5-state Potts model on the square lattice, with J₁, J₂, J₃ and J₄

The infinite square lattice consists of the integer points (x, y), with metric R² = x² + y². Each site has one of 5 colours s, and H = Σ J δ(sᵢ, sⱼ), counting each pair once, with couplings labelled by symmetry class.

class | R² | example | pairs per site
1 | 1 | (0,0) to (1,0) | 2
2 | 2 | (0,0) to (1,1) | 2
3 | 4 | (0,0) to (2,0) | 2
4 | 5 | (0,0) to (2,1) | 4

Bound the ground-state energy per site, E₀, for (J₁, J₂, J₃, J₄) = (−12, 1, 3, 1), (−5, 4, 3, −2), (−5, 4, 3, 3), (4, 1, −1, −1), (5, 4, 2, 3) and (8, 7, 6, 7).

With spatial averages P = ⟨δ(sᵢ, sⱼ)⟩, the energy per site is E = 2J₁P₁ + 2J₂P₂ + 2J₃P₃ + 4J₄P₄. An inequality that holds in every state of a small cluster can be averaged over all the cluster's symmetry images. That makes it a linear constraint on these moments in any configuration, periodic or not. Below, a, b, c, … are the values on a cluster's sites, in order, and brackets give the classes of their pairs. Each step adds a constraint that the last optimum violates, and minimizes E again. The steps were picked from a wider search, with the final certificate known.

For (−12, 1, 3, 1), E = −24P₁ + 2P₂ + 6P₃ + 4P₄. Term by term, E ≥ −24 at the moments (P₁, P₂, P₃, P₄) = (1, 0, 0, 0).
On the straight row a (0,0), b (1,0), c (2,0) [ab, bc in class 1; ac in 3], weights 1, −1, 1 give ⟨Σ N²⟩ = 3 − 4P₁ + 2P₃ ≥ 1, or L₁ = 1 − 2P₁ + P₃ ≥ 0. Here N is the total weight of the sites of one colour, and 5 integers with a given sum have the least Σ N² when as equal as possible. It was −1 at the last optimum; now linear programming gives E ≥ −18 at (1, 0, 1, 0).
On the right triangle a (0,0), b (1,0), c (0,1) [ab, ac in 1; bc in 2], weights −1, 1, 1 give ⟨Σ N²⟩ = 3 − 4P₁ + 2P₂ ≥ 1, or L₂ = 1 − 2P₁ + P₂ ≥ 0. It was −1; now E ≥ −16 at (1, 1, 1, 0).
On (0,0), (1,0), (2,1) [ab in 1; bc in 2; ac in 4], weights 1, −1, 1 give ⟨Σ N²⟩ = 3 − 2P₁ − 2P₂ + 2P₄ ≥ 1, or L₃ = 1 − P₁ − P₂ + P₄ ≥ 0. It was −1; now E ≥ −40/3 at (2/3, 1/3, 1/3, 0).
On a (−1,−1), b (0,0), c (1,0), d (0,1) [bc, bd in 1; ab, cd in 2; ac, ad in 4], weights 1, −1, 1, 1 give ⟨Σ N²⟩ = 4 − 4P₁ + 4P₄ ≥ 1+1, or L₄ = 1 − 2P₁ + 2P₄ ≥ 0. It was −1/3; now E ≥ −13 at (3/4, 1/2, 1/2, 1/4).
The certificate is E + 13 = 6L₁ + 4L₂ + 2L₃ + L₄, in which no term is negative. From above, a search of periodic cells suggests colour 1 where y ≡ 0, 1 mod 4; otherwise colour 2 (4-site cell). Per cell 6 of 8, 4 of 8, 4 of 8 and 4 of 16 pairs are alike, which matches the optimum, so E₀ = −13.
Relative to the ordering energy (a uniformly random configuration’s energy minus this one’s), −12/5 + 13 = 53/5, the gap went 104%, 47%, 28%, 3.1%, 0, and dropping one constraint reopens it to 47% (L₁), 28% (L₂), 9.4% (L₃) or 3.1% (L₄). For general couplings the multipliers are 2J₃ on L₁, −J₁ − 2J₃ − 2J₄ on L₂, −J₁ − 2J₂ − 2J₃ − 2J₄ on L₃ and (J₁ + 2J₂ + 2J₃ + 6J₄)/2 on L₄. Varying J₃ alone, the proof holds for 2 ≤ J₃ ≤ 4. Below 2 the structure is beaten by colour 1 everywhere, with moments (1, 1, 1, 1).

For (−5, 4, 3, −2), E = −10P₁ + 8P₂ + 6P₃ − 8P₄. With L₁ to L₄, E ≥ −13 at (1/2, 0, 0, 1).
On (0,0), (2,1), (1,2) [bc in 2; ab, ac in 4], weights −1, 1, 1 give ⟨Σ N²⟩ = 3 + 2P₂ − 4P₄ ≥ 1, or L₅ = 1 + P₂ − 2P₄ ≥ 0. It was −1; now E ≥ −9 at (1/2, 0, 0, 1/2).
On a (−1,0), b (0,0), c (1,0), d (0,1) [ab, bc, bd in 1; ad, cd in 2; ac in 3], weights 1, −1, 1, 1 give ⟨Σ N²⟩ = 4 − 6P₁ + 4P₂ + 2P₃ ≥ 1+1, or L₆ = 1 − 3P₁ + 2P₂ + P₃ ≥ 0. It was −1/2; now E ≥ −8 at (1/2, 1/4, 0, 5/8).
On (0,0), (2,0), (1,2) [ab in 3; ac, bc in 4], weights 1, 1, −1 give ⟨Σ N²⟩ = 3 + 2P₃ − 4P₄ ≥ 1, or L₇ = 1 + P₃ − 2P₄ ≥ 0. It was −1/4; now E ≥ −22/3 at (2/3, 1/3, 1/3, 2/3).
On a (0,0), b (2,0), c (0,1), d (2,1), e (1,2) [ac, bd in 1; ce, de in 2; ab, cd in 3; ad, ae, bc, be in 4], weights −1, −1, 1, 1, 1 give ⟨Σ N²⟩ = 5 − 4P₁ + 4P₂ + 4P₃ − 8P₄ ≥ 1, or L₈ = 1 − P₁ + P₂ + P₃ − 2P₄ ≥ 0. It was −1/3; now E ≥ −6 at (2/3, 1/3, 1/3, 1/2).
On a (0,0), b (1,0), c (2,0), d (0,1), e (1,1), f (2,1), g (1,2) [ab, ad, bc, be, cf, de, ef, eg in 1; ae, bd, bf, ce, dg, fg in 2; ac, bg, df in 3; af, ag, cd, cg in 4], weights −1, 1, −1, 1, −1, 1, 1 give ⟨Σ N²⟩ = 7 − 16P₁ + 12P₂ + 6P₃ − 8P₄ ≥ 1, or L₉ = 3 − 8P₁ + 6P₂ + 3P₃ − 4P₄ ≥ 0. It was −4/3; now E ≥ −5 at (1/2, 1/2, 0, 1/2).
The certificate is E + 5 = 2L₈ + L₉ + P₃. Take colour 1 where x − y ≡ 0, 1 mod 4; otherwise colour 2 (4-site cell). Per cell 4 of 8, 4 of 8, 0 of 8 and 8 of 16 pairs are alike, which matches the optimum, so E₀ = −5.
Relative to the ordering energy, −4/5 + 5 = 21/5, the gap went 190%, 95%, 71%, 56%, 24%, 0, and dropping one constraint reopens it to 6.0% (L₈) or 24% (L₉). For general couplings the multipliers are −4J₁ − 6J₂ − 2J₄ on L₇, 6J₁ + 8J₂ on L₈, −J₁ − J₂ on L₉ and J₁ + J₂ + 2J₃ + 2J₄ on P₃. Varying J₄ alone, the proof holds for −5/2 ≤ J₄ ≤ −2. Below −5/2 the structure is beaten by colour 1 everywhere, with moments (1, 1, 1, 1).

For (−5, 4, 3, 3), E = −10P₁ + 8P₂ + 6P₃ + 12P₄. With L₁ to L₉, E ≥ −10/3 at (1/3, 0, 0, 0).
On the centred square a (0,−1), b (−1,0), c (0,0), d (1,0), e (0,1) [ac, bc, cd, ce in 1; ab, ad, be, de in 2; ae, bd in 3], weights 1, 1, −1, 1, 1 give ⟨Σ N²⟩ = 5 − 8P₁ + 8P₂ + 4P₃ ≥ 1+1+1, or L₁₀ = 1 − 4P₁ + 4P₂ + 2P₃ ≥ 0. It was −1/3; now E ≥ −3 at (1/2, 1/4, 0, 0).
The certificate is E + 3 = L₁ + 2L₁₀ + P₃ + 12P₄. Take colour 1 at (0,0), (3,0), (0,3), (3,3); colour 2 at (1,0), (2,0), (1,3), (2,3); colour 3 at (0,1), (3,1), (0,2), (3,2); otherwise colour 4, with periods (4,0), (0,4) (16-site 4×4 cell). Per cell 16 of 32, 8 of 32, 0 of 32 and 0 of 64 pairs are alike, which matches the optimum, so E₀ = −3.
Relative to the ordering energy, 16/5 + 3 = 31/5, the gap went 5.4%, 0, and dropping one constraint reopens it to 5.4% (L₁₀). Dropping just L₁ costs nothing. As P₁ = 1/2 − (1/2)L₁ + (1/2)P₃, any configuration within ε of E₀ has 1/2 − (1/2)ε ≤ P₁ ≤ 1/2 + (1/2)ε.

For (4, 1, −1, −1), E = 8P₁ + 2P₂ − 2P₃ − 4P₄. With L₁ to L₁₀, E ≥ −4 at (0, 0, 1, 1/2).
On (0,0), (2,0), (0,1) [ac in 1; ab in 3; bc in 4], weights 1, −1, 1 give ⟨Σ N²⟩ = 3 + 2P₁ − 2P₃ − 2P₄ ≥ 1, or L₁₁ = 1 + P₁ − P₃ − P₄ ≥ 0. It was −1/2; now E ≥ −3 at (0, 0, 1/2, 1/2).
The certificate is E + 3 = L₅ + 2L₁₁ + 6P₁ + P₂. Take colour 1 where 2x + y ≡ 0 mod 4; colour 2 for 2; colour 3 for 1; otherwise colour 4 (4-site cell). Per cell 0 of 8, 0 of 8, 4 of 8 and 8 of 16 pairs are alike, which matches the optimum, so E₀ = −3.
Relative to the ordering energy, 4/5 + 3 = 19/5, the gap went 26%, 0, and dropping one constraint reopens it to 8.8% (L₅) or 26% (L₁₁). The simpler choice of colour 1 where x − y ≡ 0 mod 3; colour 2 for 2; otherwise colour 3 (3-site cell) has moments (0, 1/2, 0, 1/2), so the certificate's nonzero terms are L₅ = 1/2, L₁₁ = 1/2 and P₂ = 1/2, and it lies 1/2 + 2·(1/2) + 1/2 = 2 above the lower bound.

For (5, 4, 2, 3), E = 10P₁ + 8P₂ + 4P₃ + 12P₄. With L₁ to L₁₁, E ≥ 0 at (0, 0, 0, 0).
On a (1,−1), b (0,0), c (1,0), d (2,0), e (0,1), f (2,1) [ac, bc, be, cd, df in 1; ab, ad, ce, cf in 2; bd, ef in 3; ae, af, bf, de in 4], unit weights give ⟨Σ N²⟩ = 6 + 10P₁ + 8P₂ + 4P₃ + 8P₄ ≥ 4+1+1+1+1, or L₁₂ = −1 + 5P₁ + 4P₂ + 2P₃ + 4P₄ ≥ 0. It was −1; now E ≥ 2 at (0, 0, 1/2, 0).
On the sites of L₉, unit weights give ⟨Σ N²⟩ = 7 + 16P₁ + 12P₂ + 6P₃ + 8P₄ ≥ 4+4+1+1+1, or L₁₃ = −2 + 8P₁ + 6P₂ + 3P₃ + 4P₄ ≥ 0. It was −1/2; now E ≥ 5/2 at (1/4, 0, 0, 0).
On a (−1,0), b (0,0), c (2,0), d (1,2) [ab in 1; bc in 3; bd, cd in 4; ad in a further class 5, with R² = 8; ac in a further class 6, with R² = 9], weights −1, 1, 1, 1 give ⟨Σ N²⟩ = 4 − 2P₁ + 2P₃ + 4P₄ − 2P₅ − 2P₆ ≥ 1+1, or 1 − P₁ + P₃ + 2P₄ − P₅ − P₆ ≥ 0. On a (0,0), b (1,0), c (2,0), d (0,1), e (2,1), f (0,2), g (1,2) [ab, ad, bc, ce, df, fg in 1; bd, be, dg, eg in 2; ac, af, bg, de in 3; ae, ag, bf, cd, cg, ef in 4; cf in 5], unit weights give ⟨Σ N²⟩ = 7 + 12P₁ + 8P₂ + 8P₃ + 12P₄ + 2P₅ ≥ 4+4+1+1+1, or −2 + 6P₁ + 4P₂ + 4P₃ + 6P₄ + P₅ ≥ 0. On a (1,−1), b (0,0), c (1,0), d (2,0), e (0,1), f (2,1), g (1,2) [ac, bc, be, cd, df in 1; ab, ad, ce, cf, eg, fg in 2; bd, cg, ef in 3; ae, af, bf, bg, de, dg in 4; ag in 6], unit weights give ⟨Σ N²⟩ = 7 + 10P₁ + 12P₂ + 6P₃ + 12P₄ + 2P₆ ≥ 4+4+1+1+1, or −2 + 5P₁ + 6P₂ + 3P₃ + 6P₄ + P₆ ≥ 0. Adding these three cancels P₅ and P₆ and leaves L₁₄ = −3 + 10P₁ + 10P₂ + 8P₃ + 14P₄ ≥ 0. It was −1/2; now E ≥ 43/17 at (7/34, 0, 2/17, 0).
The certificate is E − 43/17 = (20/17)L₁₃ + (1/17)L₁₄ + (6/17)P₂ + (110/17)P₄. Take colour 1 at (0,0); colour 2 at (1,1); colour 3 at (0,1), (1,2); colour 4 at (0,2), (1,3); otherwise colour 5, with periods (2,2), (2,−2) (8-site 2√2×2√2 cell). Per cell 0 of 16, 6 of 16, 0 of 16 and 0 of 32 pairs are alike, and the moments are (0, 3/8, 0, 0), so 43/17 ≤ E₀ ≤ 3. The gap, (20/17)·(1/4) + (1/17)·(3/4) + (6/17)·(3/8) = 8/17, comes from L₁₃ = 1/4, L₁₄ = 3/4 and P₂ = 3/8. The search did not close it.
Relative to the ordering energy, 34/5 − 3 = 19/5, the gap went 79%, 26%, 13%, 12%, and dropping one constraint widens it to 26% (L₁₃) or 13% (L₁₄). The simpler choice of colour 1 at (0,0); colour 2 at (1,1); colour 3 at (0,1); otherwise colour 4, with periods (2,0), (0,2) (4-site 2×2 cell) has moments (0, 0, 1, 0), so the certificate's nonzero terms are L₁₃ = 1 and L₁₄ = 5, and it lies (20/17)·1 + (1/17)·5 = 25/17 above the lower bound.

For (8, 7, 6, 7), E = 16P₁ + 14P₂ + 12P₃ + 28P₄. With L₁ to L₁₄, E ≥ 22/5 at (1/10, 1/5, 0, 0).
The certificate is E − 22/5 = L₁₃ + (4/5)L₁₄ + (13/5)P₃ + (64/5)P₄. Take colour 1 where 3x − y ≡ 0, 3, 11, 15, 19, 23, 27 mod 35; colour 2 for 1, 5, 9, 13, 21, 24, 32; colour 3 for 2, 6, 14, 17, 25, 29, 33; colour 4 for 4, 8, 12, 16, 20, 28, 31; otherwise colour 5 (35-site cell). Per cell 5 of 70, 20 of 70, 0 of 70 and 0 of 140 pairs are alike, and the moments are (1/14, 2/7, 0, 0), so 22/5 ≤ E₀ ≤ 36/7. The gap, 2/7 + (4/5)·(4/7) = 26/35, comes from L₁₃ = 2/7 and L₁₄ = 4/7. The search did not close it.
Relative to the ordering energy, 14 − 36/7 = 62/7, the gap is 8.4%, and dropping one constraint widens it to 11% (L₁₃) or 13% (L₁₄). The simpler choice of colour 1 at (0,0); colour 2 at (1,1); colour 3 at (0,1), (1,2); colour 4 at (0,2), (1,3); otherwise colour 5, with periods (2,2), (2,−2) (8-site 2√2×2√2 cell) has moments (0, 3/8, 0, 0), so the certificate's nonzero terms are L₁₃ = 1/4 and L₁₄ = 3/4, and it lies 1/4 + (4/5)·(3/4) = 17/20 above the lower bound.

The searches whose results were kept took 6 s.